The Neumann gap of a polyomino of 22 squares

· · A · · B C D
E F G H I J · ·
· K L M · N · ·
· O P Q · R S ·
T U V · · · · ·

With ∂ψ/∂n = 0 on the boundary of these 22 unit squares, the continuum −∇² has λ₁ = 0. Bound λ₂. Refine the bounds with high-order elements.

Bounds are rounded outwards (lower ones down, upper ones up). Widths come from the printed bounds.

Let m be the mean of ψ on a square. Over adjacent pairs, Σ(m − m′)² ≤ ∫|∇ψ|², and the variance within the squares is at most ∫|∇ψ|²/π². Adding the variances between and within them gives 1/λ₂ ≤ 1/a + 1/π², where a is the gap of the squares' graph Laplacian.

Dropping FK, GL, OP, PQ and UV leaves a tree. Join every pair of squares by its path. By Cauchy–Schwarz, 22/a is at most the largest total length of the paths through one link.

link | smaller side | sizes | each side's summed distances to it | total length
HM | KLMOPQTUV | 9, 13 | 21, 35 | 9×13 + 13×21 + 9×35 = 705
HI | BCDIJNRS | 8, 14 | 19, 38 | 8×14 + 14×19 + 8×38 = 682
IJ | BCDJNRS | 7, 15 | 12, 52 | 7×15 + 15×12 + 7×52 = 649
LM | KLOPTUV | 7, 15 | 13, 49 | 7×15 + 15×13 + 7×49 = 643
KL | KOTU | 4, 18 | 6, 67 | 4×18 + 18×6 + 4×67 = 448
GH | AEFG | 4, 18 | 4, 57 | 4×18 + 18×4 + 4×57 = 372
KO | OTU | 3, 19 | 3, 85 | 3×19 + 19×3 + 3×85 = 369
BJ | BCD | 3, 19 | 3, 73 | 3×19 + 19×3 + 3×73 = 333
JN | NRS | 3, 19 | 3, 73 | 3×19 + 19×3 + 3×73 = 333
OU | TU | 2, 20 | 1, 104 | 2×20 + 20×1 + 2×104 = 268
BC | CD | 2, 20 | 1, 92 | 2×20 + 20×1 + 2×92 = 244
NR | RS | 2, 20 | 1, 92 | 2×20 + 20×1 + 2×92 = 244
FG | EF | 2, 20 | 1, 76 | 2×20 + 20×1 + 2×76 = 212
LP | PV | 2, 20 | 1, 74 | 2×20 + 20×1 + 2×74 = 208
TU | T | 1, 21 | 0, 124 | 21 + 124 = 145
CD | D | 1, 21 | 0, 112 | 21 + 112 = 133
RS | S | 1, 21 | 0, 112 | 21 + 112 = 133
EF | E | 1, 21 | 0, 96 | 21 + 96 = 117
PV | V | 1, 21 | 0, 94 | 21 + 94 = 115
AG | A | 1, 21 | 0, 78 | 21 + 78 = 99
MQ | Q | 1, 21 | 0, 68 | 21 + 68 = 89

So a ≥ 22/705 and λ₂ ≥ 0.0311. The full Laplacian has the diagonal (1, 2, 2, 1, 1, 3, 4, 3, 2, 3, 3, 4, 3, 2, 3, 4, 2, 2, 1, 1, 3, 2). With 0.0637 taken off it, the pivots are 0.936, 1.94, 1.42, 0.232, 0.936, 1.87, 2.33, 2.51, 1.54, 1.01, 2.25, 2.67, 1.71, 0.874, 2.28, 2.61, 0.476, 0.462, −1.23, 0.936, 1.26, 0.0013. Only S's is negative, so a > 0.0637 and λ₂ ≥ 0.0632. From above, try a bilinear ψ with these corner values:

  ·   ·  −8  −9   ·  19  20  22  23
−13 −12 −10  −7   3  14  19  22  23
−13 −12 −11  −7  −1  15  18   ·   ·
  · −13 −12 −10  −9  21  22  24   ·
−16 −15 −14 −12 −11  23  24  24   ·
−16 −15 −14 −14   ·   ·   ·   ·   ·

Summed from A to V, ∫|∇ψ|² = (22 + 124 + 40 + 6 + 6 + 16 + 76 + 424 + 1132 + 100 + 12 + 82 + 280 + 178 + 30 + 48 + 30 + 30 + 16 + 6 + 6 + 16)/6 = 1340/3, ∫ψ² = (2608 + 11722 + 15520 + 18228 + 5628 + 4564 + 2794 + 532 + 2722 + 9850 + 5190 + 3640 + 1774 + 13084 + 6576 + 5208 + 3984 + 18240 + 19888 + 8652 + 7572 + 6568)/36 = 43636/9 and ∫ψ = −7/4. Without its mean, ψ gives λ₂ ≤ 0.0922. On triangles of diameter h, Crouzeix–Raviart elements with Liu's correction, and conforming linear ones, give these lower and upper bounds:

h | edges | lower | upper | width/upper | time
1 | 150 | 0.0717 | 0.0927 | 23% | 10 ms
1/2 | 564 | 0.0767 | 0.0852 | 10% | 30 ms
1/4 | 2184 | 0.0790 | 0.0824 | 4.1% | 70 ms
1/8 | 8592 | 0.0799 | 0.0813 | 1.7% | 0.5 s (also bounding λ₃ to λ₆)

The finest mesh also proves λ₃ ≥ ρ = 0.243. For a normalized trial state u of energy Λ < ρ and a field σ with div σ = −Λu and σ·n = 0 on the walls, let η² = ∫|σ − ∇u|². Lehmann–Goerisch gives 1/λ₂ ≤ 1/Λ + ρη²/(Λ²(ρ − Λ)).

degree | triangles | η² | lower | upper Λ | width/upper | time
2 | 88 | 0.00264 | 0.0786 | 0.0825 | 4.7% | 30 ms
3 | 328, graded | 3.4×10⁻⁵ | 0.080585 | 0.080636 | 0.063% | 60 ms
4 | 568, graded | 9.3×10⁻⁷ | 0.0806105 | 0.08061196 | 0.0018% | 0.2 s